Ground-state conditions on ⟨Z⟩ for the spin-1/2 XYZ model in a field on a five-coordinated tetragonal net, J = (−1, 0.5, 0.5), η = 0.5, Δ = 0.4, h = 1

Spins 1/2 with Pauli matrices X, Y, Z sit on an infinite five-coordinated tetragonal net. Its 3D cell has eight sites (A1 to A8), and A6(0,−1,0) is A6 shifted by (0,−1,0) cells. Each cell's 20 bonds form three symmetry classes:
class 1, J₁ = −1: A1–A4, A2–A3, A5–A6(0,−1,0), A7–A8(0,0,1) (making dimers)
class 2, J₂ = 0.5: A1–A8, A1–A8(0,1,0), A2–A6, A2–A6(0,0,−1), A3–A5, A3–A5(1,1,−1), A4–A7, A4–A7(−1,0,0) (making chains)
class 3, J₃ = 0.5: A1–A2, A1–A3(0,1,0), A2–A4(0,0,−1), A3–A4(1,0,−1), A5–A7(−1,−1,0), A5–A8, A6–A7, A6–A8 (making chains)
H = Σ J (XᵢXⱼ + η YᵢYⱼ + Δ ZᵢZⱼ) − h Σ Zᵢ counts each bond once, with η = 0.5, Δ = 0.4 and h = 1. Bound m, the mean of ⟨Z⟩ over the sites, from both sides, for every periodic state that has the least energy per site, e.

Bounds and ranges are rounded outwards (lower ends down, upper ends up). Widths and percentages come from the printed numbers.

Let x₁, x₂, x₃ be the means of ⟨XX⟩ over each class, y₁, y₂, y₃ those of ⟨YY⟩ over each class, z₁, z₂, z₃ those of ⟨ZZ⟩ over each class and m that of ⟨Z⟩ over the sites. Then e = −0.5 x₁ + 0.5 x₂ + 0.5 x₃ − 0.25 y₁ + 0.25 y₂ + 0.25 y₃ − 0.2 z₁ + 0.2 z₂ + 0.2 z₃ − m. A ground state is stationary, ⟨[H, O]⟩ = 0 for any local O. It is also stable, ⟨P†[H, P]⟩ ≥ 0, as no local operator P can lower its energy (Bratteli–Kishimoto–Robinson). Both conditions are linear in the state, so they survive averaging over symmetries.

Call A1 site 0 and its neighbours A4, A8, A8(0,1,0), A2, A3(0,1,0) sites 1 to 5. Then
  [H, X₀]/2i = −Y₀ − 0.4 Y₀Z₁ + 0.2 Y₀Z₂ + 0.2 Y₀Z₃ + 0.2 Y₀Z₄ + 0.2 Y₀Z₅ + 0.5 Z₀Y₁ − 0.25 Z₀Y₂ − 0.25 Z₀Y₃ − 0.25 Z₀Y₄ − 0.25 Z₀Y₅
  [H, Y₀]/2i = X₀ + 0.4 X₀Z₁ − 0.2 X₀Z₂ − 0.2 X₀Z₃ − 0.2 X₀Z₄ − 0.2 X₀Z₅ − Z₀X₁ + 0.5 Z₀X₂ + 0.5 Z₀X₃ + 0.5 Z₀X₄ + 0.5 Z₀X₅
For P = aX₀ + ibY₀, stability reads a²(m + 0.4 z₁ − 0.4 z₂ − 0.4 z₃ + 0.5 y₁ − 0.5 y₂ − 0.5 y₃) + 2ab(−1 + 0.4 m) + b²(m + 0.4 z₁ − 0.4 z₂ − 0.4 z₃ + x₁ − x₂ − x₃) ≥ 0 for all real a and b. In particular a = ±b gives 2.8 m + 0.8 z₁ − 0.8 z₂ − 0.8 z₃ + 0.5 y₁ − 0.5 y₂ − 0.5 y₃ + x₁ − x₂ − x₃ − 2 ≥ 0 and 1.2 m + 0.8 z₁ − 0.8 z₂ − 0.8 z₃ + 0.5 y₁ − 0.5 y₂ − 0.5 y₃ + x₁ − x₂ − x₃ + 2 ≥ 0.
Stationarity of Y₀X₁, with equivalent strings merged and A7 as site 6 and A2(0,0,1) as site 8, is
  −0.5 m + x₁ − y₁ − 0.4 ⟨X₀X₁Z₂⟩ − 0.4 ⟨X₀X₁Z₄⟩ + 0.4 ⟨Y₀Y₁Z₆⟩ + 0.4 ⟨Y₀Y₁Z₈⟩ − 0.5 ⟨Y₀Z₁Y₆⟩ − 0.5 ⟨Y₀Z₁Y₈⟩ + ⟨Z₀X₁X₂⟩ + ⟨Z₀X₁X₄⟩ = 0.

Any state bounds e from above. These repeat a unit along the given cell vectors, perhaps with commuting or disjoint gates on top, so that interval arithmetic can evaluate them on the infinite lattice.
optimized unit | repeated by | e ≤
eight unentangled spins | (1,0,0) (0,1,0) (0,0,1) | −1.6470
eight spins with 20 commuting gates exp(−iθSᶻSᶻ), one a bond, in local axes | (1,0,0) (0,1,0) (0,0,1) | −1.6769
one 16-site cluster | (1,1,0) (1,0,−1) (0,1,−1) | −1.6587
one 16-site cluster joined by four 4-site gates | (1,1,−2) (1,0,0) (0,1,0) | −1.6730

The matrix ⟨P†Q⟩ over any list of operators is positive semidefinite in every state. A ground state averaged over symmetries keeps its energy, so entries can be equated under translations and 16 point operations, and many vanish or coincide by spin symmetries and time reversal. Optimizing over the remaining entries, or moments, is a semidefinite program, whose dual certificate is verified in interval arithmetic. The list is centred on A1, with 1 included, and reach is the sum of an operator's sites' distances from the centre, in bonds. This positivity uses X, Y, Z to reach 2 (72); H's own bond strings to reach 1 (15); other Pauli strings on bonds to reach 1 (30). Stability uses X, Y, Z to reach 1 (18); bond strings to reach 1 (45). The equations come from those short products O of two listed operators whose commutator needs no new moment. Each row minimizes and maximizes m, and also e where no trial energy is assumed.
row | constraints | moments | equations | m | width, of the possible 2 | e | seconds for m
1 | positivity, and e at most the unentangled state's | 387 | 0 | 0.117 to 0.454 | 17% | ≥ −1.6961 | 0.3
2 | positivity, and e at most the best trial state's | 387 | 0 | 0.179 to 0.392 | 11% | ≥ −1.6961 | 0.2
3 | positivity and stationarity, with no trial state | 387 | 12 | −0.968 to 0.938 | 95% | −1.6946 to 1.3762 | 0.2
4 | row 3, and stability for P on one site | 387 | 12 | −0.214 to 0.938 | 58% | −1.6946 to −0.4800 | 0.2
5 | row 3, and stability for sums of one-site operators | 387 | 12 | −0.115 to 0.841 | 48% | −1.6946 to −0.6287 | 0.2
6 | row 5, with bond strings in those sums | 806 | 42 | −0.046 to 0.806 | 43% | −1.6946 to −0.7445 | 0.9
7 | row 6 without stationarity | 806 | 0 | −0.048 to 0.808 | 43% | −1.6961 to −0.7410 | 0.9
8 | row 6, and e at most the best trial state's | 806 | 42 | 0.230 to 0.353 | 6.2% | ≥ −1.6946 | 1
9 | row 8 with longer lists | 2793 | 42 | 0.262 to 0.291 | 1.5% | ≥ −1.6807 | 16

Row 9 takes products of spins two steps apart to reach 2 (252); three-spin products to reach 2 (270) for positivity. The trial energy alone (row 2) leaves a window of 0.213, stability and stationarity alone (row 6) leave 0.852, and together (row 8) they leave 0.123. With no wavefunction at all, the conditions prove e ≤ −0.7445, which is weaker than even the unentangled state.

The rows' certificates aren't printed. Row 9 gives the best lower bound on e, and a trial state the best upper one. So −1.6807 ≤ e ≤ −1.6769, which is 0.0299 to 0.0337 below the unentangled state's −1.6470. Diagonalizing 16 sites with periods (1,1,0) (1,0,−1) (0,1,−1) gives an uncertified −1.6792.
The result is 0.262 ≤ m ≤ 0.291, from row 9. The unentangled state has 0.294, which is ruled out, and the best trial state has 0.275. Row 8 also bounds other symmetry-averaged means:
mean | proved range
x₁ | 0.794 to 0.916
x₂ | −0.914 to −0.805
x₃ | −0.914 to −0.805
XX on A1–A6 (2 steps apart) | 0.787 to 0.914
XX on A1–A7 (2 steps apart) | −0.915 to −0.787
XX on A1–A6(−1,0,0) (3 steps apart) | 0.721 to 0.943

At other fields, row 6 needs no trial state to give:
h | m | e | width of e's range, relative to its lower end
0.25 | −0.352 to 0.532 | −1.5626 to −0.3057 | 80%
0.5 | −0.259 to 0.617 | −1.5891 to −0.3995 | 75%
0.75 | −0.163 to 0.707 | −1.6329 to −0.5570 | 66%
1.25 | 0.087 to 0.903 | −1.7745 to −0.9937 | 44%
1.5 | 0.227 to 0.935 | −1.8723 to −1.2623 | 33%
2 | 0.465 to 0.963 | −2.1165 to −1.8045 | 15%